The Ising ferromagnet in a field on a two-dimensional net with coordination 3, 4, 5 and 6, from its Lee–Yang zeros

The infinite net has sites A to E in each cell (r₁,r₂). The bonds are A–B, A–C, A–C(0,−1), A–D, A–D(0,−1), B–C(−1,0), B–D, B–D(0,−1), B–E, B–E(0,−1), C–D, D–E and their translates, where a bare letter means cell 0. Relative to all spins up, each bond of unlike spins has weight u = e^(−2βJ) = 3/5, and each down spin z = e^(−2βh) = 1/2. Bound p = lim (ln Z)/N per site.

Bounds are rounded outwards (lower ones down, upper ones up), and the table's gaps come from the printed numbers.

By Lee and Yang all zeros lie at z = e^(iθ), so p is the mean of g(x) = ½ ln(1/4 + (1/2)x) over x = 2 − 2cos θ in [0, 4], and g's derivatives alternate in sign. The cluster expansion p = Σ bₖzᵏ gives cₖ = ⟨cos kθ⟩ = −k bₖ, and then ⟨x⟩ = 2 − 2c₁, ⟨x²⟩ = 6 − 8c₁ + 2c₂, and so on.

A cell has one site of coordination 3, one site of coordination 4, one site of coordination 5 and two sites of coordination 6, twelve bonds, six triangles and seven four-rings. Expanding the density of down spins on Weitz's tree of self-avoiding walks gives, per cell of five sites:
5b₁ = u³ + u⁴ + u⁵ + 2u⁶, so c₁ ≈ −0.1033
5b₂ = −(1/2)u⁶ + 5u⁷ + (3/2)u⁸ − 2u⁹ − (1/2)u¹⁰ − 3u¹¹ − 3u¹², so c₂ ≈ −0.04050
5b₃ = u⁸ + (25/3)u⁹ + 2u¹¹ − (11/3)u¹² − 26u¹³ − 6u¹⁴ + (19/3)u¹⁵ + 3u¹⁶ + 10u¹⁷ + (20/3)u¹⁸, so c₃ ≈ −0.04055
5b₄ = 8u¹⁰ + 8u¹¹ + (31/4)u¹² + 15u¹³ − (117/2)u¹⁴ − 73u¹⁵ + (43/4)u¹⁶ − 10u¹⁷ + 49u¹⁸ + 120u¹⁹ + (71/4)u²⁰ − 25u²¹ − (37/2)u²² − 35u²³ − (35/2)u²⁴, so c₄ ≈ −0.03745
5b₅ = 2u¹⁰ + 3u¹¹ + 25u¹² + 9u¹³ + 15u¹⁴ − (94/5)u¹⁵ − 180u¹⁶ − 80u¹⁷ − 131u¹⁸ − 64u¹⁹ + (3101/5)u²⁰ + 439u²¹ − 89u²² + 5u²³ − 372u²⁴ − (2669/5)u²⁵ − 39u²⁶ + 115u²⁷ + 99u²⁸ + 126u²⁹ + (252/5)u³⁰, so c₅ ≈ −0.03860
The next cₖ are about −0.0380, −0.0364, −0.0336, −0.0308.

For k = 0, 1, …, the moments mₖ = ⟨xᵏ⟩ begin 1, 172396/78125, then about 6.74568, 22.6952, 79.8796, 288.659. The means of (4 − x)xᵏ begin 140104/78125, then about 2.08099, 4.28755, 10.9011, 30.8592. These means, and the rules and series below, use the unrounded cₖ.

A Gauss, Radau or Lobatto rule replaces the spectrum by a few weighted nodes with the same moments up to order K, fixing none, one or both ends of x's range as nodes. The others are the roots of a polynomial that is orthogonal under the weight which vanishes at those ends. The rule integrates a Hermite interpolant of g, whose remainder has one sign, so rules with a node at 0 give lower bounds and the others upper bounds.
K = 1: Lobatto gives 0.44833 g(0) + 0.5517 g(4) ≈ −0.3108 + 0.2237, so p ≥ −0.088.
   Gauss gives g(2.207), so p ≤ 0.152.
K = 2: Radau gives 0.2781 g(0) + 0.7219 g(3.057) ≈ −0.193 + 0.208, so p ≥ 0.015.
   Radau gives 0.6315 g(1.160) + 0.3685 g(4) ≈ −0.0588 + 0.1494, so p ≤ 0.091.
K = 3: Lobatto gives 0.1958 g(0) + 0.5207 g(2.060) + 0.2835 g(4) ≈ −0.136 + 0.064 + 0.115, so p ≥ 0.043.
   Gauss, from the roots of x² − 4.1623x + 2.4391, gives 0.4544 g(0.7056) + 0.5456 g(3.457) ≈ −0.1150 + 0.1861, so p ≤ 0.072.
K = 4: Radau, from the roots of x² − 5.0635x + 5.1942, gives 0.14753 g(0) + 0.4043 g(1.429) + 0.4482 g(3.634) ≈ −0.1023 − 0.0073 + 0.1627, so p ≥ 0.053.
   Radau, from the roots of x² − 3.1642x + 1.2810, gives 0.3516 g(0.4766) + 0.4226 g(2.688) + 0.2258 g(4) ≈ −0.1260 + 0.0985 + 0.0916, so p ≤ 0.065.

Gaps are relative to the last row's midpoint, p ≈ 0.0594.
K | p ≥ | p ≤ | gap/p
5 | 0.0568 | 0.0614 | 7.7%
6 | 0.0583 | 0.0603 | 3.4%
7 | 0.05894 | 0.05976 | 1.4%
8 | 0.05920 | 0.05957 | 0.62%
9 | 0.05932 | 0.05949 | 0.29%
These rules and 9 exact moments took 5 s. Up to K = 1 the lower rules don't beat the trivial p ≥ 0. The cluster expansion begins with about 0.051667 + 0.0050621 + 0.0016896 + 0.00058522 ≈ 0.05900. Over a range of z, until the bounds grow wide, K = 8 gives:
z | p ≥ | p ≤
1/10 | 0.010550 | 0.010551
1/4 | 0.027355 | 0.027357
1/2 | 0.05920 | 0.05957
3/4 | 0.094 | 0.107

The magnetization is M = ⟨(3/4)/(1/4 + (1/2)x)⟩. That function's derivatives have the opposite signs, so the K = 9 rules swap sides and give 0.8556 ≤ M ≤ 0.8588. Using only |cₖ| ≤ 1 beyond order 9 would leave a gap of 0.00036 in p, 2.1 times the one in the row K = 9.